The dipole moment μ_z of SiBr from density matrices under an energy cap

SiBr has a bond of 2.25 Å, with z pointing from Si to Br. Ĥ is the Coulomb Hamiltonian of 11 electrons (38 more are frozen) in 8 orbitals: 10σ² 11σ² 5π⁴ 12σ² 6π¹ of Hartree–Fock (ROHF) in cc-pVTZ, and the 2 virtual combinations closest to the STO-3G space. Its rounded integrals define a finite-basis problem, not the continuum one. Energies are in mEh, with totals counted from E(ROHF) = −2861.391 Eh. The spin-averaged Fock levels are 10σ −1015 (91% on Br), 11σ −610 (61% on Si), 5π −439/−437, 12σ −411 (57% on Si), 6π −112/112 and 13σ 276 (73% on Si). Percentages are uncertified weights of orbitals on atoms and, below, of vectors in excitations i → a of the ROHF determinant (only the largest are listed).

ψ is the lowest of 252 ²B₁ states (in C₂v), and A is the dipole moment μ_z, Σqz over all charges q, about the centre of nuclear charge (in D). Operators are projected on these states. Enclose ⟨A⟩ in ψ by semidefinite programs over the 352 elements of the spin-averaged one- and two-electron density matrices, given the electron number N, the spin S and an upper bound U on the energy. Only the mean of S² is imposed, which is weaker than working in the state of largest S_z. Bounds are rounded outwards. Widths are taken from the printed bounds; other table entries, intermediate steps and diagnostics use unrounded values.

The one-electron matrix of A has the rounded eigenvalues −5.76, −2.93, −2.74, −0.46, 5.08, 7.61, 7.92, 10.91, and the frozen electrons add −9.26. Filling the unrounded ones from either end with 6 up spins and 5 down spins gives A₋ = −15.3 ≤ A ≤ A₊ = 50.2. Shell by shell, ROHF gives −9.264 (frozen electrons) − 2×2.132 (10σ) + 2×2.683 (11σ) − 4×2.427 (5π) + 2×4.528 (12σ) + 7.534 (6π) ≈ −1.28. Every state has ⟨O†O⟩ ≥ 0 for O ~ aa (D), a†a† (Q) and a†a (G), and ⟨O†O + OO†⟩ ≥ 0 for aaa (T1) and a†aa (T2). For O ~ a†a that keep its spin and spatial symmetry, the eigenstate ψ also obeys 8 Brillouin equations ⟨[Ĥ, O]⟩ = 0 (B) and, being the lowest, stability, ⟨[O†, [Ĥ, O]]⟩ ≥ 0 (St). So ⟨A⟩ lies between the extremes of A over all density matrices that pass these tests and have ⟨Ĥ⟩ ≤ U; no gap is needed. With U = −26.60, from full CI, verified dual solutions give these intervals, whose widths are in units of 0.297, the distance from ROHF's −1.278 to the uncertified true −0.981:
conditions | largest block | seconds | energy ≥ | ⟨A⟩ | width
D and occupations ≤ 2 | 16 | 0.39 | −4499 | [−15.3, 43.5] | 200
DQ | 16 | 0.54 | −76 | [−4.0, 7.8] | 40
DQG | 24 | 1.3 | −31.4 | [−2.3, 0.5] | 9.4
DQG + B | 24 | 1.2 | −31.4 | [−1.4, −0.3] | 3.7
DQG + T1 + T2 | 160 | 29 | −27.00 | [−1.36, −0.57] | 2.7
DQG + T1 + T2 + B | 160 | 28 | −27.00 | [−1.11, −0.82] | 0.98

B removes 61% of the DQG width. It cannot raise the energy bound, since the relaxed set is closed under orbital rotations. T1 and T2 take the distance from that bound to U from 4.8 to 0.4, for which a square-root law predicts a width of 2.8×√(0.4/4.8) ≈ 0.81; it is 0.79. Keeping occupations between 0 and 2, DQG + B gives [−1.6, −0.2] without D, [−2.0, 1.4] without Q and [−2.2, 6.4] without G.

On states of this N and S, with the squares O†O sorted by O's spin, the DQG certificates read, with rounded multipliers, A + 2.3 ⪰ 0.140(U − Ĥ) + squares, whose mean in ψ includes 47% from singlet G, 28% from triplet G and 17% from singlet Q; and 0.5 − A ⪰ 0.147(U − Ĥ) + squares, whose mean in ψ includes 58% from singlet G, 20% from triplet G and 16% from singlet Q. DQG's extreme one-electron density matrices (uncertified) differ most in:
element | of A | at the minimum | in ψ | at the maximum
12σ–13σ | 4.35 | −0.095 | −0.003 | 0.089
5π–6π | 2.08 | −0.020 | 0.036 | 0.101
5π (one orbital) | −2.31 | 1.994 | 1.993 | 1.980
11σ–12σ | 5.7 | −0.021 | −0.013 | −0.009
The minimum has |⟨[Ĥ, O]⟩| = 120 for the rotation of 12σ into 13σ, and a violated doublet T2 condition, led by a†(11σ) a(6π) a(12σ). The maximum has |⟨[Ĥ, O]⟩| = 120 for the rotation of 12σ into 13σ, and a violated doublet T2 condition, led by a†(6π) a(6π) a(11σ).

Looser caps give these intervals, beside the extremes over genuine states under the same cap:
cap U | all ²B₁ states (uncertified) | DQG | DQG + B | DQG + B + St
none | – | [−15.3, 50.2] | [−10.4, 48.1] | [−6.6, 27.6]
0 (ROHF) | [−4.1, 2.4] | [−4.3, 2.8] | [−2.2, 0.8] | [−2.2, 0.8]
−25.7 (CISD) | [−1.6, −0.4] | [−2.4, 0.6] | [−1.5, −0.3] | [−1.5, −0.3]
−26.60 (full CI) | [−1.04, −0.92] | [−2.3, 0.5] | [−1.4, −0.3] | [−1.4, −0.3]

Under the ROHF cap, DQG + B gives a narrower interval than perfect knowledge of which density matrices belong to states would. With no cap, B and St leave 52% of DQG's interval, and B alone 89%. The ROHF value, −1.278, is first excluded by DQG + T1 + T2 + B, and that proves that correlation in this space raises ⟨A⟩ by 0.16 to 0.46 D. ⟨A⟩ is negative, as DQG + B is the first to prove, so that the Br end is the negative one.